Quenched free energy of a disordered interface between two walls

An interface has heights 0 to 3, and at each step stays level, with weight x, or moves by one. It then gains the weight u at height 0 or v at height 3. Steps are independently of type A with v = 2 or B with v = 4, equally likely, and x = 2 and u = 1 throughout. Bound γ = lim ⟨ln Z⟩/N = −βf per step.

Bounds are rounded outwards (lower ones down, upper ones up), as are the least and greatest ratios below. Gaps come from the printed numbers.

The state is the height. From the old state (row) to the new (column), the transfer matrices are A = [2 1 0 0; 1 2 1 0; 0 1 2 2; 0 0 1 4] and B = [2 1 0 0; 1 2 1 0; 0 1 2 4; 0 0 1 8].

By Jensen, averaging Z itself bounds γ from above: (1/2)A + (1/2)B = [2 1 0 0; 1 2 1 0; 0 1 2 3; 0 0 1 6] has the characteristic polynomial λ⁴ − 12λ³ + 43λ² − 52λ + 15 and top eigenvalue 6.6742, so γ ≤ 1.8983. Multiplying each type's matrix by some c > 0 only adds ⟨ln c⟩ to γ, but can improve this annealed bound (Morita). Annealing shifts the types' frequencies to 0.356 and 0.644, and c = (7, 4) counters that. It gives [22 11 0 0; 11 22 11 0; 0 11 22 30; 0 0 11 60]/2, with eigenvalue 33.8476, and subtracting (1/2) ln 7 + (1/2) ln 4 leaves γ ≤ 1.8558. Such weights on runs of 2, 3 and 4 steps give 1.855683, 1.855682 and 1.855681. From below, ln Z is convex in the entries' logarithms, so each entry may be replaced by its geometric mean: [2 1 0 0; 1 2 1 0; 0 1 2 2.828; 0 0 1 5.657] has eigenvalue 6.3462, and γ ≥ 1.8478.

End the product of matrices with the column e = (1, 1, 4, 4), which doesn't change γ. A step M after the k steps W multiplies Z by a weighted mean of the ratios of WMe's components to We's, whatever came earlier. So the mean logarithms of the least and greatest ratio bound γ.
k = 0: Ae = (3, 7, 17, 20): 3 to 7; Be = (3, 7, 25, 36): 3 to 9. So ln 3 ≤ γ ≤ (1/2) ln 7 + (1/2) ln 9, or 1.098 ≤ γ ≤ 2.072.
k = 1: AAe = (13, 34, 81, 97): 13/3 to 34/7; ABe = (13, 42, 129, 169): 13/3 to 169/20; BAe = (13, 34, 121, 177): 13/3 to 59/12; BBe = (13, 42, 201, 313): 13/3 to 313/36. So ln(13/3) ≤ γ ≤ (1/4) ln(34/7) + (1/4) ln(169/20) + (1/4) ln(59/12) + (1/4) ln(313/36), or 1.466 ≤ γ ≤ 1.868.
k = 2: AAAe = (60, 162, 390, 469): 60/13 to 469/97; AABe = (68, 226, 638, 805): 68/13 to 805/97; ABAe = (60, 202, 630, 829): 60/13 to 829/169; ABBe = (68, 298, 1070, 1453): 68/13 to 8.598; BAAe = (60, 162, 584, 857): 60/13 to 857/177; BABe = (68, 226, 976, 1481): 68/13 to 8.368; BBAe = (60, 202, 984, 1537): 60/13 to 4.911; BBBe = (68, 298, 1696, 2705): 68/13 to 8.643. The unrounded ratios give 1.591 ≤ γ ≤ 1.861.
k = 3: AAAAe = (282, 774, 1880, 2266): 47/10 to 4.832; AAABe = (362, 1158, 3112, 3858): 181/30 to 8.227; AABAe = (322, 1094, 3120, 3946): 161/34 to 4.902; AABBe = (434, 1734, 5344, 6882): 217/34 to 8.550; ABAAe = (282, 968, 3044, 4012): 47/10 to 4.840; ABABe = (362, 1496, 5140, 6900): 181/30 to 8.324; ABBAe = (322, 1448, 5244, 7132): 161/34 to 4.909; ABBBe = (434, 2360, 9100, 12516): 217/34 to 8.614; BAAAe = (282, 774, 2818, 4142): 47/10 to 4.834; BAABe = (362, 1158, 4722, 7078): 181/30 to 8.260; BABAe = (322, 1094, 4778, 7262): 161/34 to 4.904; BABBe = (434, 1734, 8250, 12694): 217/34 to 8.572; BBAAe = (282, 968, 4758, 7440): 47/10 to 4.841; BBABe = (362, 1496, 8102, 12824): 181/30 to 8.344; BBBAe = (322, 1448, 8318, 13280): 161/34 to 4.910; BBBBe = (434, 2360, 14510, 23336): 217/34 to 8.627. The unrounded ratios give 1.688 ≤ γ ≤ 1.858.

Gaps are relative to the plain annealed bound's excess over the last row's midpoint, 0.0426.
k | sequences | γ ≥ | γ ≤ | gap | time
3 | 16 | 1.688 | 1.858 | 399% | <0.01 s
4 | 32 | 1.758 | 1.857 | 232% | <0.01 s
5 | 64 | 1.801 | 1.857 | 131% | <0.01 s
6 | 128 | 1.826 | 1.856 | 70% | <0.01 s
7 | 256 | 1.840 | 1.856 | 38% | <0.01 s
8 | 512 | 1.8475 | 1.8558 | 19% | <0.01 s
10 | 2,048 | 1.8534 | 1.8558 | 5.6% | 0.01 s
12 | 8,192 | 1.85506 | 1.85569 | 1.5% | 0.05 s
14 | 32,768 | 1.85551 | 1.85569 | 0.42% | 0.1 s
16 | 131,072 | 1.855635 | 1.855682 | 0.11% | 0.5 s
18 | 524,288 | 1.855668 | 1.855681 | 0.031% | 3 s

The periodic chain AB = [5 4 1 0; 4 6 4 4; 1 4 7 24; 0 1 6 36] grows at 1.8524 per step, below γ. Long pure stretches, with eigenvalues 4.8260 and 8.6188, give 1.8640, above γ.